LiH³⁺ at a bond length of 4 in a trap, lowest π state: bounding the mean square of z from both sides by a moment bootstrap

An electron moves around two fixed nuclei on the z axis: A, of charge 3, at z = −2, and B, of charge 1, at z = 2. Its distances are a from A, b from B and r from the origin. A harmonic trap of frequency 4 is centred on the origin. E is the lowest level with angular momentum 1 about the z axis. In atomic units, without the constant Coulomb energy between A and B,
  H = −∇²/2 + V, with V = −3/a − 1/b + 8r².
Take it as known from a trial state that E ≤ 8.05413. The trial state's other means are not bounds, however. The task is to bound the mean square of z in the exact state, without a basis set.

Use the prolate spheroidal coordinates λ = (a + b)/4 and μ = (a − b)/4, and let p = λ² − μ², so that λ ≥ 1, −1 ≤ μ ≤ 1 and V = 32(−1 + λ² + μ²) − 2λ/p + μ/p. The lowest state is unique and has no nodes beyond those that its symmetry forces, so it is χ times a function of λ and μ, where χ = x + iy. As ∇²χ = 0, ∇²(χf) = χΔf, where Δf = ∇²f + 2∇χ·∇f/χ. Then
  |∇λ|² = (λ² − 1)/(4p), |∇μ|² = (1 − μ²)/(4p), ∇λ·∇μ = 0, Δλ = λ/p, Δμ = −μ/p.
The quantity to bound is the mean of O = 4λ²μ². In the trial state, which comes from a large variational calculation, this mean is about 0.129 (computed).

Let ψ be the lowest state, ⟨X⟩ the mean of X with weight |ψ|², and g = ∇ ln(ψ/χ). For any function f, ⟨f(H − E)⟩ = 0, which after integrating by parts reads
  ⟨f|g|²/2 + f(V − E) − Δf/4⟩ = 0.
For any vector field Y, integrating by parts gives
  ⟨Y·g + div Y/2⟩ = 0,
where div includes the weight |χ|², so that div(h∇v) = ∇h·∇v + hΔv. Here Y and ∇f must stay bounded near the charges, have no jumps, and grow at most like a power, so that no boundary term is left. The bootstrap keeps a few of these identities, forgets that they come from a wave function, and allows any probability distribution of the configuration and of g that satisfies them. The bound is the most extreme mean of any allowed distribution. An identity that this distribution already satisfies can't improve it alone. One that it violates may not either, if other distributions tie with it. To prove a bound, add the identities with multipliers, so that f and Y become sums. Completing the square in g gives
  ⟨f(V − E) − Δf/4 + div Y/2 − |Y|²/(2f)⟩ ≤ 0, provided that f ≥ 0.
As f ≥ 0, this stays true with E raised to 8.05413. Call the function in these brackets U. Then if O + U ≥ C everywhere, ⟨O⟩ ≥ C, and if O − U ≤ C everywhere, ⟨O⟩ ≤ C. “Proved” means that this was verified rigorously for all configurations by Bernstein subdivision. Proved bounds are rounded outwards. Limits are for ε → 0⁺, and a vanishing probability can still add to a mean that is large there. The distributions are rounded, so they meet even the kept identities only to within about 3% of their terms.

Each round scans a list of 26 simple identities for single additions, taking each f with its matching Y. It also looks for groups, by adding all the identities up to some degree and, if they gain, dropping the least useful in turn. It sets aside additions that gain too little, are numerically doubtful, or would bring more than 6 new identities or 14 in all. Of the rest it keeps the one with the largest estimate of ln(old gap/new gap)/(n + 1), even if another has a better bound. Here n is the number of identities added, and the gap is to the trial state's mean of O. Any other additions shown are picked afterwards, and only if their bounds are worse and don't nearly tie. The tests on the distributions also come afterwards, and play no part in the choice.

First the lower bound. Start with (1) and (2):
  (1) f = 1: ⟨|g|²⟩/2 + 32⟨−1 + λ² + μ²⟩ − 2⟨λ/p⟩ + ⟨μ/p⟩ − E = 0.
  (2) Y = ∇λ: ⟨∇λ·g⟩ + ⟨λ/p⟩/2 = 0.
These alone give nothing beyond the range of O itself (computed).

Round 1. Some of the candidate identities:
  (3) Y = ∇μ: ⟨∇μ·g⟩ − ⟨μ/p⟩/2 = 0.
  (4) Y = μ∇μ: ⟨μ∇μ·g⟩ + ⟨1/p⟩/8 − 5⟨μ²/p⟩/8 = 0.
  (5) Y = λ∇λ: ⟨λ∇λ·g⟩ + 5⟨λ²/p⟩/8 − ⟨1/p⟩/8 = 0.
  (6) Y = μ²∇λ: ⟨μ²∇λ·g⟩ + ⟨λμ²/p⟩/2 = 0.
  (7) f = μ: ⟨μ|g|²⟩/2 + ⟨μ/p⟩/4 − 2⟨λμ/p⟩ + ⟨μ²/p⟩ + 32⟨μ(−1 + λ² + μ²)⟩ − E⟨μ⟩ = 0.
  (8) Y = μ∇λ: ⟨μ∇λ·g⟩ + ⟨λμ/p⟩/2 = 0.
  (9) f = μ²: ⟨μ²|g|²⟩/2 − ⟨(1 − μ²)/p⟩/8 + ⟨μ²/p⟩/2 − 2⟨λμ²/p⟩ + ⟨μ³/p⟩ + 32⟨μ²(−1 + λ² + μ²)⟩ − E⟨μ²⟩ = 0.
  (10) f = λ: ⟨λ|g|²⟩/2 − ⟨λ/p⟩/4 − 2⟨λ²/p⟩ + 32⟨λ(−1 + λ² + μ²)⟩ + ⟨λμ/p⟩ − E⟨λ⟩ = 0.
Adding identities to those kept so far would give (computed):
  (7) and (8): no gain (meaning under about 1% of what is left to gain)
  (3): no gain
  (3), (4), (5), (6) and (9): ⟨O⟩ ≥ 0.100
  (5) and (10): no gain
  (5): no gain
Keep (3), (4), (5), (6) and (9). Leaving one of them out would give, for example (computed):
  (3), (4), (5) and (6) alone: ⟨O⟩ ≥ 0.054
  (3), (4), (5) and (9) alone: no gain
With f = 0.2506 + 0.13μ² and Y = (0.16 + 3.9λ + 3.4μ²)∇λ + (0.048 + 4.95μ)∇μ, ⟨O⟩ ≥ 0.099 is proved.

Round 2. Some of the candidate identities:
  (11) Y = λμ∇λ: ⟨λμ∇λ·g⟩ + 5⟨λ²μ/p⟩/8 − ⟨μ/p⟩/8 = 0.
  (12) f = μ³: ⟨μ³|g|²⟩/2 − 3⟨μ/p⟩/8 + 9⟨μ³/p⟩/8 − 2⟨λμ³/p⟩ + ⟨μ⁴/p⟩ − 32⟨μ³⟩ + 32⟨λ²μ³⟩ + 32⟨μ⁵⟩ − E⟨μ³⟩ = 0.
  (13) Y = μ³∇λ: ⟨μ³∇λ·g⟩ + ⟨λμ³/p⟩/2 = 0.
  (14) f = λ³: ⟨λ³|g|²⟩/2 + 3⟨λ/p⟩/8 − 9⟨λ³/p⟩/8 − 2⟨λ⁴/p⟩ − 32⟨λ³⟩ + ⟨λ³μ/p⟩ + 32⟨λ⁵⟩ + 32⟨λ³μ²⟩ − E⟨λ³⟩ = 0.
Adding identities to those kept so far would give (computed):
  (11): no gain
  (10), (12), (13) and (14): ⟨O⟩ ≥ 0.1073
  (8): no gain
  (7) and (8): ⟨O⟩ ≥ 0.1009
  (10): no gain
Keep (10), (12), (13) and (14). Leaving one of them out would give, for example (computed):
  (10), (12) and (13) alone: ⟨O⟩ ≥ 0.1051
  (10), (12) and (14) alone: ⟨O⟩ ≥ 0.1040
With f = 0.5167 − 0.2λ + 0.104μ² + 0.03λ³ − 0.06μ³ and Y = (1.77 + 3.8λ + 2.8μ² − μ³)∇λ + (0.073 + 6.38μ)∇μ, ⟨O⟩ ≥ 0.106 is proved.
One more round was tried, but did not end in a better proved bound.

Now the upper bound. Start with (1) and (2).
With f = 0.255 and Y = 4∇λ, ⟨O⟩ ≤ 0.58 is proved.
The allowed distribution with the largest ⟨O⟩ is about this one (computed), which no wave function has:
  probability 0.916 at λ = 1.026, μ = −0.02 (2.0 from A), with g = −15.7∇λ
  probability 0.084 at λ = 1.3, μ = −1 (on the axis, 0.60 from A), with g = −15.7∇λ

Round 1. Some of the candidate identities, tested on this distribution with E = 8.05413:
  (15) Y = λ∇μ: ⟨λ∇μ·g⟩ − ⟨λμ/p⟩/2 = 0.
    Here the left side is 0 + 0.0881 ≈ 0.0881.
  (6) as above.
    Here the left side is −0.330 + 0.079 ≈ −0.251.
  (7) as above.
    Here the left side is −2.62 − 0.03 + 0.35 + 0.12 − 4.57 + 0.82 ≈ −5.93.
  (8) as above.
    Here the left side is 0.333 − 0.088 ≈ 0.245.
Adding identities to those kept so far would give (computed):
  (15): ⟨O⟩ ≤ 0.56
  (6): ⟨O⟩ ≤ 0.32
  (7) and (8): ⟨O⟩ ≤ 0.53
Keep (6). With f = 0.164 and Y = (2.8 − 1.6μ²)∇λ, ⟨O⟩ ≤ 0.324 is proved.
The allowed distribution with the largest ⟨O⟩ is about this one (computed), which no wave function has:
  probability 0.943 at λ = 1.06, μ = −0.07 (2.0 from A), with g = −17∇λ
  probability 0.057 at λ = 1.144, μ = −1 (on the axis, 0.29 from A), with g = −7.32∇λ

Round 2. Some of the candidate identities, tested on this distribution with E = 8.05413:
  (15) as above.
    Here the left side is 0 + 0.137 ≈ 0.137.
  (10) as above.
    Here the left side is 4.43 − 0.28 − 2.38 + 6.84 − 0.27 − 8.58 ≈ −0.24.
  (5) as above.
    Here the left side is −0.589 + 0.743 − 0.128 ≈ 0.026.
  (14) as above.
    Here the left side is 5.1 + 0.4 − 1.4 − 2.8 − 38.7 − 0.3 + 44.0 + 2.9 − 9.7 ≈ −0.5.
  (3) as above.
    Here the left side is 0 + 0.122 ≈ 0.122.
  (16) Y = λ³∇λ: ⟨λ³∇λ·g⟩ + 7⟨λ⁴/p⟩/8 − 3⟨λ²/p⟩/8 = 0.
    Here the left side is −0.68 + 1.21 − 0.45 ≈ 0.08.
Adding identities to those kept so far would give (computed):
  (15): ⟨O⟩ ≤ 0.316
  (5) and (10): ⟨O⟩ ≤ 0.261
  (3): ⟨O⟩ ≤ 0.317
  (14) and (16): ⟨O⟩ ≤ 0.258
Keep (14) and (16). Leaving one of them out would give, for example (computed):
  (14) alone: no gain
With f = 0.077 + 0.054λ³ and Y = (0.63 − 1.36μ² + 1.6λ³)∇λ, ⟨O⟩ ≤ 0.259 is proved.
The allowed distribution with the largest ⟨O⟩ is about this one (computed), which no wave function has:
  probability 0.754 at λ = 1.079, μ = −0.21 (1.7 from A), with g = −17.8∇λ
  probability 0.24 at λ = 1, μ = −0.27 (between A and B, 1.5 from A), with g = −16.3∇λ
  probability 0.006 at λ = 1.3, μ = −1 (on the axis, 0.60 from A), with g = −14.2∇λ
  probability 0.048ε at λ = 1, μ = ε − 1 (at A), with g = −6.64∇λ

Round 3. Some of the candidate identities, tested on this distribution with E = 8.05413:
  (8) as above.
    Here the left side is 0.125 − 0.129 ≈ −0.004.
  (4) as above.
    Here the left side is 0 + 0.121 − 0.051 ≈ 0.070.
  (3) as above.
    Here the left side is 0 + 0.122 ≈ 0.122.
Adding identities to those kept so far would give (computed):
  (8): no gain
  (4): ⟨O⟩ ≤ 0.246
  (3) and (4): ⟨O⟩ ≤ 0.231
  (3): ⟨O⟩ ≤ 0.253
Keep (3) and (4). With f = 0.0091 + 0.12λ³ and Y = (−0.57 − 0.97μ² + 2.8λ³)∇λ + (0.1 + 0.4μ)∇μ, ⟨O⟩ ≤ 0.233 is proved.

Round 4. Some of the candidate identities:
  (17) Y = λμ∇μ: ⟨λμ∇μ·g⟩ + ⟨λ/p⟩/8 − 5⟨λμ²/p⟩/8 = 0.
Adding identities to those kept so far would give (computed):
  (5): no gain
  (15): no gain
  (9): ⟨O⟩ ≤ 0.162
  (17): no gain
  (8): no gain
Keep (9). With f = 0.2287 + 0.14μ² + 0.074λ³ and Y = (2.23 + 1.3μ² + 2.8λ³)∇λ + (0.096 + 3.7μ)∇μ, ⟨O⟩ ≤ 0.162 is proved.

Together, 0.106 ≤ ⟨O⟩ ≤ 0.162.